The best shape of cluster for the spinless t–V model on the square lattice at n = 1/2

Spinless fermions move on an infinite two-dimensional lattice. The bond vectors, in the lattice basis, are (1,0), (0,1). Each site has four bonds.

  H = Σ_bonds [−t T_ij + V q_i q_j],

with T_ij = c†_i c_j + h.c. and q_i = n_i − ½. Here t = 1 and V = −1. There are n = 1/2 fermions per site, and e is the ground-state energy per site.

Which of these clusters of eight sites gives the highest lower bound on e? Sites are named by position, so 10 is the site at (1,0).
  (a) 01 02 03 12 20 21 22 31
  (b) 01 02 11 20 21 22 23 32
  (c) 00 01 02 11 20 21 22 31
  (d) 01 02 10 11 12 13 21 31
  (e) 02 11 12 13 20 21 22 31
  (f) 01 02 03 10 11 12 13 22
  (g) 01 02 10 11 12 13 21 22
  (h) 00 01 02 03 10 11 12 13
  (i) 00 01 02 10 11 12 20 21

Bounds are rounded outwards (lower ones down, upper ones up), and a tiny safety margin can shift even round values. Gaps come from the printed numbers.

Averaging a ground state over the lattice's symmetries keeps its energy and gives equivalent terms equal means. So if a cluster operator h has the same total coefficient, for each type of term, as one cell of H, then e = ⟨h⟩, which is at least the lowest level λ of h over all sectors of particle number. Particle–hole symmetry makes a chemical potential unnecessary. A cluster's means refer to the lowest state of h, or to a mixture if there are several. A cell has two bonds, so with the sites numbered as listed, equal weights are:
cluster | bonds | shape | weight of a bond | of a site
(a) | 12 23 24 47 56 67 68 | tree | 2/7 | 1/8
(b) | 12 13 35 45 56 67 68 | tree | 2/7 | 1/8
(c) | 12 23 24 46 56 67 68 | tree | 2/7 | 1/8
(d) | 12 14 25 34 45 47 56 78 | 4-ring, four dangling sites | 1/4 | 1/8
(e) | 13 23 26 34 37 56 67 68 | 4-ring, four dangling sites | 1/4 | 1/8
(f) | 12 15 23 26 37 45 56 67 68 | two 4-rings, two dangling sites | 2/9 | 1/8
(g) | 12 14 25 34 45 47 56 58 78 | two 4-rings, two dangling sites | 2/9 | 1/8
(h) | 12 15 23 26 34 37 48 56 67 78 | three 4-rings | 1/5 | 1/8
(i) | 12 14 23 25 36 45 47 56 58 78 | three 4-rings | 1/5 | 1/8

Upper bounds come from trial states. Uncorrelated sites, filled at random, have energy 0. A Hartree–Fock state with about equal densities on all sites gives e ≤ −0.7284. Separate strips holding 9/10 of the bonds, in matrix-product states of bond dimension 50, give e ≤ −0.6890. A gap is the distance from a lower bound to −0.7284, relative to the energy 0.7284 gained over the uncorrelated sites.

N lists the particle numbers in one optimal mixture, with uncertified probabilities.
cluster | equal weights | optimized weights | gap | N | seconds
(a) | −1.0412 | −1.0165 | 40% | 2 (0.07), 4 (0.86), 6 (0.07) | 0.1
(b) | −1.0594 | −1.0095 | 39% | 3 (0.248), 4 (0.505), 5 (0.247) | 0.2
(c) | −0.9662 | −0.9268 | 27% | 1 (0.04), 2 (0.44), 3 (0.01), 4 (0.02), 5 (0.01), 6 (0.44), 7 (0.04) | 0.2
(d) | −1.0143 | −0.9029 | 24% | 2 (0.176), 4 (0.648), 6 (0.176) | 0.2
(e) | −0.9066 | −0.8929 | 23% | 2 (0.50), 6 (0.50) | <0.1
(f) | −0.9613 | −0.8966 | 23% | 3 (0.03), 4 (0.94), 5 (0.03) | 0.4
(g) | −0.9560 | −0.8963 | 23% | 4 | <0.1
(h) | −0.9315 | −0.9032 | 24% | 4 (0.998), others (0.002) | 0.1
(i) | −0.9185 | −0.8710 | 20% | 2 (0.05), 3 (0.45), 5 (0.45), 6 (0.05) | 0.1

Cluster (i) is best after optimization, while with equal weights (e) is best. Reweighting helps (d) most, by 0.1114.

The weights of (a) round to
  h = −1.21(T_12 + T_23 + T_56 + T_68)/4 − 0.64(T_24 + T_67)/2 − 0.15 T_47 − 1.07(q_1 q_2 + q_2 q_3 + q_5 q_6 + q_6 q_8)/4 − 0.57(q_2 q_4 + q_6 q_7)/2 − 0.36 q_4 q_7.
With 0, 1, 2, … fermions the lowest levels are about −0.50, −0.77, −1.017, −1.014, −1.016, −1.014, −1.017, −0.77, −0.50. The proved minimum gives e ≥ −1.0167. A separate certificate, not shown, has less rounded coefficients, and its own minimum over all particle numbers gives −1.0165.

The weights of (e) round to
  h = −0.54(T_13 + T_34 + T_56 + T_68)/4 − 1.46(T_23 + T_26 + T_37 + T_67)/4 − 0.16(q_1 q_3 + q_3 q_4 + q_5 q_6 + q_6 q_8)/4 − 1.84(q_2 q_3 + q_2 q_6 + q_3 q_7 + q_6 q_7)/4.
The levels are about −0.50, −0.81, −0.893, −0.886, −0.880, −0.886, −0.893, −0.81, −0.50. The proved minimum gives e ≥ −0.8929.

For (i), h is the sum over rows of the coefficient times the average of the operators.
operators | equal share | mean at equal shares (uncertified) | optimized coefficient, rounded
T_ij, total −2:
  T_12, T_14 | 1/5 | 0.59 | −0.21
  T_23, T_47 | 1/5 | 0.51 | −0.21
  T_25, T_45 | 1/5 | 0.31 | −0.78
  T_36, T_78 | 1/5 | 0.57 | −0.14
  T_56, T_58 | 1/5 | 0.48 | −0.66
q_i q_j, total −2:
  q_1 q_2, q_1 q_4 | 1/5 | −0.07 | −0.36
  q_2 q_3, q_4 q_7 | 1/5 | −0.03 | −0.07
  q_2 q_5, q_4 q_5 | 1/5 | 0.004 | −0.89
  q_3 q_6, q_7 q_8 | 1/5 | −0.04 | 0.04
  q_5 q_6, q_5 q_8 | 1/5 | −0.02 | −0.72
The levels are about −0.50, −0.80, −0.870, −0.871, −0.862, −0.871, −0.870, −0.80, −0.50. The proved minimum gives e ≥ −0.8713. A separate certificate with less rounded coefficients gives −0.8710. Equal weights let ⟨T_12⟩ exceed ⟨T_25⟩ by 0.28, and the optimum brings both to about 0.46.

The gap 0.1426 of (i) splits among the terms of H by the difference of their uncertified means:
term | coefficient per site | mean in the bound | in the best trial state | part of the gap
T_ij | −2 | 0.4579 | 0.4053 | 0.1052
q_i q_j | −2 | −0.0224 | −0.0411 | 0.0374

Two shapes can share H, each adding its own λ. Pairing (i) with (a), (b), (c), (d), (e), (f), (g) or (h) gains nothing at this precision.

Result: −0.8710 ≤ e ≤ −0.7284, a gap of 20%. The lower bound comes from the separate certificate for cluster (i).

With V tripled, the optimized bounds become (a) −1.5001, (b) −1.5001, (c) −1.5001, (d) −1.5001, (e) −1.5001, (f) −1.5001, (g) −1.5001, (h) −1.5001 and (i) −1.5001, so now (a), (b), (c), (d), (e), (f), (g), (h) and (i) tie for best.